From DQG towards DQG+T1+T2, one inequality at a time: AsO at 2.8 Å, (11e, 8o)

The bond is stretched from 1.62 to 2.8 Å. H is the Coulomb Hamiltonian of 11 electrons in the 8 natural orbitals of a ²B₂ CASSCF/def2-SVP solution, with 15 inner orbitals (8 a₁, 1 a₂, 3 b₁, 3 b₂) kept full. This finite model is defined by its integrals in double precision, and its lower bounds say nothing about the continuum.

Orbitals (C2v labels; main atomic weights):
1 (a₁): mainly s (σ); O 2s 81%, As 4s 18%
2 (a₁): mainly s (σ); As 4s 80%, O 2s 18%
3 (b₂): O 2pπ
4 (a₁): σ; O 2p 57%, As 4p 43%
5 (b₁): π; O 2p 52%, As 4p 48%
6 (b₂): As 4pπ
7 (b₁): π*; As 4p 52%, O 2p 48%
8 (a₁): σ*; As 4p 56%, O 2p 43%

The determinant Φ with occupations |22222100⟩ and unpaired spins up lies at −2308.3015 hartree. E is H's lowest doublet eigenvalue, in millihartree (mEh) from there, and −E will be called the correlation energy. Starting from the DQG lower bound, how much does each short violated inequality of type T1 or T2 buy?

Energy bounds are rounded outwards (lower ones down, upper ones up). The gaps and percentages that follow come from the printed numbers.

⟨H⟩ is linear in the one- and two-electron density matrices (the moments), so its minimum under conditions that every state obeys is a lower bound, here certified in interval arithmetic. The minimizing moments are called the optimum. With annihilators a, occupations n = a†a and their total N, ⟨B†B⟩ ≥ 0 for any linear combination B of monomials aa (D), a†a† (Q) or a†a (G). For aaa (T1) or a†aa (T2), the three-electron terms cancel in ⟨B†B + BB†⟩ ≥ 0. With S_z = S = 1/2, the sum rules are ⟨X(N↑ − 6)⟩ = ⟨X(N↓ − 5)⟩ = ⟨XS₊⟩ = 0 for X = 1 or a†a.

Full CI (252 ²B₂ functions) gives a state Ψ with the leading weights |22222100⟩ 0.281, |22220120⟩ 0.186, |22221110⟩ 0.141, |22211111⟩ 0.114, |22202102⟩ 0.075, |22200122⟩ 0.063 and occupations 2.000, 1.999, 1.998, 1.428, 1.121, 1.002, 0.879, 0.574. With such a weight, Φ may lie well above the Hartree–Fock determinant, which would make relative gaps look smaller. Another doublet lies only about 5.0 mEh higher, so an optimum may resemble a mixture of states more than Ψ. Ψ proves E ≤ −336.292 and is numerically exact, so a lower bound's gap to that is its own slack. DQG gives E ≥ −343.45, a gap of 2.1% of the correlation energy, and DQG+T1+T2 gives E ≥ −337.215 (0.27%, in 9.9 s). Each step below finds a few monomials that expose a violation in the last optimum, imposes the condition on all their combinations (a small block of its matrix), and minimizes again. Progress is given as a share of the way from DQG to DQG+T1+T2. Moments are uncertified, and those of the DQG optimum include the occupations 1.999, 1.996, 1.876, 1.504, 1.209, 1.001, 0.887, 0.527.

Step 1. The optimum violates T2 on orbitals 3 [O 2pπ], 4 [σ], 6 [As 4pπ] and 8 [σ*]. Take B₁ = a†₈↑a₆↑a₃↓ and B₂ = a†₄↑a₆↓a₆↑ (braces are anticommutators).
rounded mean of | Ψ | DQG
{B₁†, B₁} = n₃↓n₆↑(1−n₈↑) + (1−n₃↓)(1−n₆↑)n₈↑ = n₈↑ + n₃↓n₆↑ − n₃↓n₈↑ − n₆↑n₈↑ | 0.590 | 0.595
{B₂†, B₂} = (1−n₄↑)n₆↑n₆↓ + n₄↑(1−n₆↑)(1−n₆↓) | 0.001 | −0.003
{B₁†, B₂} = [n₆↑ + (1−n₆↑)]a†₃↓a†₄↑a₈↑a₆↓ = a†₃↓a†₄↑a₈↑a₆↓ | 0.018 | 0.093
The last column's −0.003 for B₂ is already impossible, and the cross term makes it worse. For B = B₁ − 4B₂, ⟨B†B + BB†⟩ = 0.595 − 16×0.003 − 8×0.093 = −0.197, against 0.462 in Ψ. Then E ≥ −343.40, up by 0.05, and 0.8% of the way.

Step 2. The optimum violates T2 on orbitals 4 [σ], 6 [As 4pπ] and 8 [σ*]. Take B₁ = a†₆↑a₄↓a₄↑ and B₂ = a†₆↓a₈↓a₄↓.
rounded mean of | Ψ | after step 1
{B₁†, B₁} = n₄↑n₄↓(1−n₆↑) + (1−n₄↑)(1−n₄↓)n₆↑ = n₆↑ + n₄↑n₄↓ − n₄↑n₆↑ − n₄↓n₆↑ | 0.248 | 0.275
{B₂†, B₂} = n₄↓(1−n₆↓)n₈↓ + (1−n₄↓)n₆↓(1−n₈↓) | 0.104 | 0.026
{B₁†, B₂} = −[n₄↓ + (1−n₄↓)]a†₄↑a†₆↓a₈↓a₆↑ = −a†₄↑a†₆↓a₈↓a₆↑ | −0.156 | −0.113
In the last column the cross term's size exceeds the Cauchy–Schwarz limit √(0.275×0.026) = 0.085. For B = B₁ + 2B₂, ⟨B†B + BB†⟩ = 0.275 + 4×0.026 − 4×0.113 = −0.073, against 0.040 in Ψ. Then E ≥ −343.36, up by 0.04, and 1.4% of the way.

Step 3. The optimum violates T2 on orbitals 4 [σ], 5 [π], 7 [π*] and 8 [σ*]. Take B₁ = a†₅↑a₄↓a₄↑ and B₂ = a†₇↑a₈↓a₄↑.
rounded mean of | Ψ | after step 2
{B₁†, B₁} = n₄↑n₄↓(1−n₅↑) + (1−n₄↑)(1−n₄↓)n₅↑ = n₅↑ + n₄↑n₄↓ − n₄↑n₅↑ − n₄↓n₅↑ | 0.322 | 0.381
{B₂†, B₂} = n₄↑(1−n₇↑)n₈↓ + (1−n₄↑)n₇↑(1−n₈↓) | 0.029 | 0.000
{B₁†, B₂} = [n₄↑ + (1−n₄↑)]a†₄↓a†₇↑a₈↓a₅↑ = a†₄↓a†₇↑a₈↓a₅↑ | −0.079 | −0.086
In the last column B₂ has a mean square of about zero, which by Cauchy–Schwarz leaves no room for such a cross term. For B = B₁ + 3B₂, ⟨B†B + BB†⟩ = 0.381 + 9×0.000 − 6×0.086 = −0.135, against 0.109 in Ψ. Then E ≥ −343.33, up by 0.03, and 1.9% of the way.

Step 4. The optimum violates T1 on orbitals 4 [σ], 5 [π], 7 [π*] and 8 [σ*]. Take B₁ = a₈↓a₈↑a₅↓ and B₂ = a₈↓a₇↑a₄↓.
rounded mean of | Ψ | after step 3
{B₁†, B₁} = n₅↓n₈↑n₈↓ + (1−n₅↓)(1−n₈↑)(1−n₈↓) = 1 − n₅↓ − n₈↑ − n₈↓ + n₅↓n₈↑ + n₅↓n₈↓ + n₈↑n₈↓ | 0.386 | 0.369
{B₂†, B₂} = n₄↓n₇↑n₈↓ + (1−n₄↓)(1−n₇↑)(1−n₈↓) | 0.111 | 0.021
{B₁†, B₂} = [n₈↓ + (1−n₈↓)]a†₅↓a†₈↑a₇↑a₄↓ = a†₅↓a†₈↑a₇↑a₄↓ | 0.193 | 0.126
In the last column the cross term's size exceeds the Cauchy–Schwarz limit √(0.369×0.021) = 0.088. For B = B₁ − 3B₂, ⟨B†B + BB†⟩ = 0.369 + 9×0.021 − 6×0.126 = −0.198, against 0.227 in Ψ. Then E ≥ −343.29, up by 0.04, and 2.6% of the way.

Step 5. The optimum violates T2 on orbitals 4 [σ], 5 [π], 7 [π*] and 8 [σ*]. Take B₁ = a†₇↓a₈↓a₈↑ and B₂ = a†₅↑a₈↑a₄↑.
rounded mean of | Ψ | after step 4
{B₁†, B₁} = (1−n₇↓)n₈↑n₈↓ + n₇↓(1−n₈↑)(1−n₈↓) = n₇↓ − n₇↓n₈↑ − n₇↓n₈↓ + n₈↑n₈↓ | 0.321 | 0.327
{B₂†, B₂} = n₄↑(1−n₅↑)n₈↑ + (1−n₄↑)n₅↑(1−n₈↑) | 0.102 | 0.024
{B₁†, B₂} = −[n₈↑ + (1−n₈↑)]a†₅↑a†₈↓a₇↓a₄↑ = −a†₅↑a†₈↓a₇↓a₄↑ | −0.166 | −0.117
In the last column the cross term's size exceeds the Cauchy–Schwarz limit √(0.327×0.024) = 0.089. For B = B₁ + 3B₂, ⟨B†B + BB†⟩ = 0.327 + 9×0.024 − 6×0.117 = −0.159, against 0.243 in Ψ. Then E ≥ −343.26, up by 0.03, and 3.0% of the way.

Step 6. The optimum violates T1 on orbitals 5 [π] and 7 [π*]. Take B₁ = a₇↓a₇↑a₅↓ and B₂ = a₇↓a₅↓a₅↑.
rounded mean of | Ψ | after step 5
{B₁†, B₁} = n₅↓n₇↑n₇↓ + (1−n₅↓)(1−n₇↑)(1−n₇↓) = 1 − n₅↓ − n₇↑ − n₇↓ + n₅↓n₇↑ + n₅↓n₇↓ + n₇↑n₇↓ | 0.000 | 0.002
{B₂†, B₂} = n₅↑n₅↓n₇↓ + (1−n₅↑)(1−n₅↓)(1−n₇↓) | 0.000 | −0.001
{B₁†, B₂} = −[n₅↓n₇↓ − (1−n₅↓)(1−n₇↓)]a†₇↑a₅↑ = (1 − n₅↓ − n₇↓)a†₇↑a₅↑ | 0.000 | 0.018
The last column's −0.001 for B₂ is already impossible, and the cross term makes it worse. For B = B₁ − B₂, ⟨B†B + BB†⟩ = 0.002 − 0.001 − 2×0.018 = −0.035, against 0.000 in Ψ. Then E ≥ −343.18, up by 0.08, and 4.3% of the way.

Step 7. The optimum violates T2 on orbitals 4 [σ], 5 [π], 6 [As 4pπ] and 7 [π*]. Take B₁ = a†₇↓a₆↑a₅↑, B₂ = a†₅↓a₆↑a₅↑ and B₃ = a†₄↓a₆↑a₄↑.
rounded mean of | Ψ | after step 6
{B₁†, B₁} = n₅↑n₆↑(1−n₇↓) + (1−n₅↑)(1−n₆↑)n₇↓ = n₇↓ + n₅↑n₆↑ − n₅↑n₇↓ − n₆↑n₇↓ | 0.443 | 0.441
{B₂†, B₂} = n₅↑(1−n₅↓)n₆↑ + (1−n₅↑)n₅↓(1−n₆↑) | 0.091 | 0.061
{B₃†, B₃} = n₄↑(1−n₄↓)n₆↑ + (1−n₄↑)n₄↓(1−n₆↑) | 0.069 | 0.052
{B₁†, B₂} = −[n₅↑n₆↑ − (1−n₅↑)(1−n₆↑)]a†₅↓a₇↓ = (1 − n₅↑ − n₆↑)a†₅↓a₇↓ | 0.121 | 0.161
{B₁†, B₃} = [n₆↑ + (1−n₆↑)]a†₄↓a†₅↑a₇↓a₄↑ = a†₄↓a†₅↑a₇↓a₄↑ | 0.000 | 0.022
{B₂†, B₃} = [n₆↑ + (1−n₆↑)]a†₄↓a†₅↑a₅↓a₄↑ = a†₄↓a†₅↑a₅↓a₄↑ | −0.044 | −0.041
For B = B₁ − 2B₂ − B₃, the last column gives ⟨B†B + BB†⟩ = 0.441 + 4×0.061 + 0.052 − 4×0.161 − 2×0.022 − 4×0.041 = −0.115, against 0.216 in Ψ. Then E ≥ −343.12, up by 0.06, and 5.3% of the way.

Step 8. The optimum violates T1 on orbitals 4 [σ], 6 [As 4pπ] and 8 [σ*]. Take B₁ = a₈↓a₈↑a₆↓, B₂ = a₈↓a₆↑a₄↓ and B₃ = a₈↓a₆↓a₄↑.
rounded mean of | Ψ | after step 7
{B₁†, B₁} = n₆↓n₈↑n₈↓ + (1−n₆↓)(1−n₈↑)(1−n₈↓) = 1 − n₆↓ − n₈↑ − n₈↓ + n₆↓n₈↑ + n₆↓n₈↓ + n₈↑n₈↓ | 0.544 | 0.603
{B₂†, B₂} = n₄↓n₆↑n₈↓ + (1−n₄↓)(1−n₆↑)(1−n₈↓) | 0.104 | 0.049
{B₃†, B₃} = n₄↑n₆↓n₈↓ + (1−n₄↑)(1−n₆↓)(1−n₈↓) | 0.036 | 0.014
{B₁†, B₂} = [n₈↓ + (1−n₈↓)]a†₆↓a†₈↑a₆↑a₄↓ = a†₆↓a†₈↑a₆↑a₄↓ | 0.207 | 0.153
{B₁†, B₃} = −[n₆↓n₈↓ − (1−n₆↓)(1−n₈↓)]a†₈↑a₄↑ = (1 − n₆↓ − n₈↓)a†₈↑a₄↑ | −0.118 | −0.105
{B₂†, B₃} = [n₈↓ + (1−n₈↓)]a†₄↓a†₆↑a₆↓a₄↑ = a†₄↓a†₆↑a₆↓a₄↑ | −0.035 | −0.001
For B = B₁ − 2B₂ + 3B₃, the last column gives ⟨B†B + BB†⟩ = 0.603 + 4×0.049 + 9×0.014 − 4×0.153 − 6×0.105 + 12×0.001 = −0.305, against 0.168 in Ψ. Then E ≥ −342.97, up by 0.15, and 7.7% of the way.

Some later steps, taken in the same way:
step | type | the block's lowest eigenvalue | E ≥ | of the way | gap over −E
10 | T2 | −0.018 | −342.92 | 8.5% | 2.0%
15 | T1 | −0.0069 | −342.80 | 10% | 1.9%
20 | T1 | −0.0062 | −342.57 | 14% | 1.9%
30 | T1 | −0.0083 | −342.32 | 18% | 1.8%
40 | T1 | −0.0047 | −342.10 | 22% | 1.7%

At step 10, withdrawing the block of step 1, 2, 3, 4, 5, 6, 7 or 8 would cost 0.13, 0.06, 0.03, 0.05, 0.04, 0.03, 0.04 or 0.17 mEh. After step 40, the whole matrices still have an eigenvalue of −0.019 in T1 and −0.037 in T2.